Order of two Bloch levels at R in a tetragonal lattice with space group P4₂/mnm

A particle in the infinite continuum has H = −∇² + V, with

V = 3 C₁ + 1.5 C₂
C₁ = sin x sin y cos z
C₂ = sin 2x sin y + sin x sin 2y

The coordinates are the phases bᵢ·r of the cell's reciprocal basis, so ∇² = ∂x² + ∂y² + 0.75∂z², with energies in units of ħ²b₁²/2m. Reciprocal vectors G = (h, j, l) have integer entries, and |G|² = h² + j² + 0.75l².

At Bloch vector k = (1/2, 0, 1/2), sector A is odd under (x, y, z) → (x + π, −y + π, z + π) and (−x, −y, −z). Sector B is even under (−x, −y, −z), and odd under (x + π, −y + π, z + π). Bound their lowest levels, E_A and E_B, and Δ = E_B − E_A.

Bounds are rounded outwards (lower ones down, upper ones up), and each term in a sum's upper bound is rounded up. Percentages, and bounds on Δ for this V, come from the printed numbers.

Term by term V ≥ −(3×1 + 1.5×2) = −6, and subdividing the cell proves V ≥ v = −4.55.

Sector A has symmetrized waves of kinetic energy 0.4375, 1.4375, 1.4375, …, of which eight are needed.

function | kinetic energy t | mean square
f₁ = sin(x/2 + z/2) | 0.4375 | 1/2
f₂ = cos(x/2 + z/2) sin y | 1.4375 | 1/4
f₃ = cos(x/2 − 3z/2) sin y | 2.9375 | 1/4
f₄ = cos(3x/2 − z/2) sin y | 3.4375 | 1/4
f₅ = cos(x/2 − z/2) sin 2y | 4.4375 | 1/4
f₆ = cos(3x/2 + 3z/2) sin y | 4.9375 | 1/4
f₇ = cos(3x/2 + z/2) sin 2y | 6.4375 | 1/4
f₈ = cos(5x/2 + z/2) sin y | 7.4375 | 1/4

C₁f₁ = (1/4) f₂ + (1/4) f₃ − (1/4) f₄ − (1/4) f₆
C₂f₁ = (1/2) f₄ + (1/2) f₅ − (1/2) f₇ − (1/2) f₈
Vf₁ = 0.75 f₂ + 0.75 f₃ + 0.75 f₅ − 0.75 f₆ − 0.75 f₇ − 0.75 f₈

So f₁ has energy θ = 0.4375, and squared couplings (after normalization) w₂ = 0.75²/2 = 0.28125, w₃ = 0.75²/2 = 0.28125, w₅ = 0.75²/2 = 0.28125, w₆ = 0.75²/2 = 0.28125, w₇ = 0.75²/2 = 0.28125 and w₈ = 0.75²/2 = 0.28125. W = V − v is nonnegative with mean 4.55 in f₁, so Cauchy–Schwarz gives W ≥ |Wf₁⟩⟨Wf₁|/⟨f₁, Wf₁⟩ (Aronszajn). This rank-one term lifts the lowest level of −∇² + v from −4.1125 to at least E, for any E between that and the next level, −3.1125, at which Σ w/(t + v − E) ≤ 4.55²/(E + 4.1125) − 4.55. At E = −3.14 the left side is 0.28125/0.0275 + 0.28125/1.5275 + 0.28125/3.0275 + 0.28125/3.5275 + 0.28125/5.0275 + 0.28125/6.0275 ≤ 10.228 + 0.185 + 0.093 + 0.080 + 0.056 + 0.047 = 10.689 and the right is at least 16.737, so E_A ≥ −3.14. V averages 0 in f₂, so f₁ + u f₂ has energy (0.4375 + 0.75 u + 0.71875 u²)/(1 + 0.5 u²), and u = −0.61 gives E_A ≤ 0.21.

Sector B starts at t = 0.4375, 1.4375, 1.4375, …, of which eight are needed.

function | t | mean square
g₁ = cos(x/2 + z/2) | 0.4375 | 1/2
g₂ = sin(x/2 + z/2) sin y | 1.4375 | 1/4
g₃ = sin(x/2 − 3z/2) sin y | 2.9375 | 1/4
g₄ = sin(3x/2 − z/2) sin y | 3.4375 | 1/4
g₅ = sin(x/2 − z/2) sin 2y | 4.4375 | 1/4
g₆ = sin(3x/2 + 3z/2) sin y | 4.9375 | 1/4
g₇ = sin(3x/2 + z/2) sin 2y | 6.4375 | 1/4
g₈ = sin(5x/2 + z/2) sin y | 7.4375 | 1/4

C₁g₁ = (1/4) g₂ + (1/4) g₃ + (1/4) g₄ + (1/4) g₆
C₂g₁ = (1/2) g₄ + (1/2) g₅ + (1/2) g₇ + (1/2) g₈
Vg₁ = 0.75 g₂ + 0.75 g₃ + 1.5 g₄ + 0.75 g₅ + 0.75 g₆ + 0.75 g₇ + 0.75 g₈

Here θ = 0.4375, and w₂ = 0.75²/2 = 0.28125, w₃ = 0.75²/2 = 0.28125, w₄ = 1.5²/2 = 1.125, w₅ = 0.75²/2 = 0.28125, w₆ = 0.75²/2 = 0.28125, w₇ = 0.75²/2 = 0.28125 and w₈ = 0.75²/2 = 0.28125. Now W has mean 4.55, and E = −3.14 lies between −4.1125 and −3.1125. The sum is 0.28125/0.0275 + 0.28125/1.5275 + 1.125/2.0275 + 0.28125/3.0275 + 0.28125/3.5275 + 0.28125/5.0275 + 0.28125/6.0275 ≤ 10.228 + 0.185 + 0.555 + 0.093 + 0.080 + 0.056 + 0.047 = 11.244, against 4.55²/0.9725 − 4.55 ≥ 16.737, so E_B ≥ −3.14. V averages 0 in g₄, so g₁ + u g₄ has energy (0.4375 + 1.5 u + 1.71875 u²)/(1 + 0.5 u²), and u = −0.45 gives E_B ≤ 0.11.

So far −3.35 ≤ Δ ≤ 3.25, which leaves the order open. Now let P project on a sector's n functions of least kinetic energy, listed above or not. Ritz's upper bound ignores the rest. Schur's lower bound keeps the couplings to them, but lowers V to −4.55 among them. Aronszajn's lowers W = V + 4.55 ≥ 0 to WP(PWP)⁻¹PW, and also bounds the second level, which Temple's inequality needs.

sector | n | Ritz (upper) | Schur | Aronszajn | Temple | (upper − best lower)/splitting | time
A | 1 | 0.44 | −3.21 | −3.14 | no bound | 3194% | 4 ms
A | 3 | 0.19 | −2.77 | −2.63 | no bound | 2516% | 4 ms
A | 7 | −0.06 | −1.40 | −1.23 | no bound | 1044% | 5 ms
A | 19 | −0.27 | −0.68 | −0.62 | −2.54 | 312% | 6 ms
A | 46 | −0.444 | −0.484 | −0.480 | −0.774 | 32% | 10 ms
A | 105 | −0.4697 | −0.4712 | −0.4712 | −0.4949 | 1.3% | 29 ms
A | 234 | −0.4709209 | −0.4709284 | −0.4709282 | −0.4711670 | 0.0065% | 0.1 s
B | 1 | 0.44 | −3.22 | −3.14 | no bound | 3194% | 4 ms
B | 3 | 0.19 | −2.70 | −2.63 | no bound | 2516% | 4 ms
B | 7 | 0.08 | −1.98 | −1.61 | no bound | 1508% | 5 ms
B | 19 | −0.41 | −0.76 | −0.71 | −1.54 | 268% | 7 ms
B | 46 | −0.566 | −0.590 | −0.589 | −0.743 | 21% | 13 ms
B | 105 | −0.5821 | −0.5832 | −0.5832 | −0.5962 | 0.98% | 32 ms
B | 234 | −0.583002 | −0.583014 | −0.583013 | −0.583267 | 0.0098% | 0.1 s

Hence −0.1120921 ≤ Δ ≤ −0.1120738, and B is lower. Among all the levels at this k (uncertified), E_A is shared by bands 3 and 4 and E_B is shared by bands 1 and 2.

First-order perturbation theory gives Δ = 0, missing the splitting. Second order gives 0.4375 − 0.28125/1 − 0.28125/2.5 − 0.28125/4 − 0.28125/4.5 − 0.28125/6 − 0.28125/7 ≈ −0.1761 for A, which is provably too high, by about 263% of |Δ|. For B it gives 0.4375 − 0.28125/1 − 0.28125/2.5 − 1.125/3 − 0.28125/4 − 0.28125/4.5 − 0.28125/6 − 0.28125/7 ≈ −0.5511, which is provably too high, by about 28% of |Δ|.

With λV in place of V, the two unrounded second-order sums predict Δ ≈ −0.375 λ².

λ | predicted | certified Δ
−1 | −0.375 | [−0.113, −0.112]
0.25 | −0.0234 | [−0.0226, −0.0225]
0.5 | −0.0938 | [−0.0756, −0.0755]
1 | −0.375 | [−0.113, −0.112]
2 | −1.50 | [−0.0441, −0.0437]
4 | −6.00 | [−0.013, 0.000]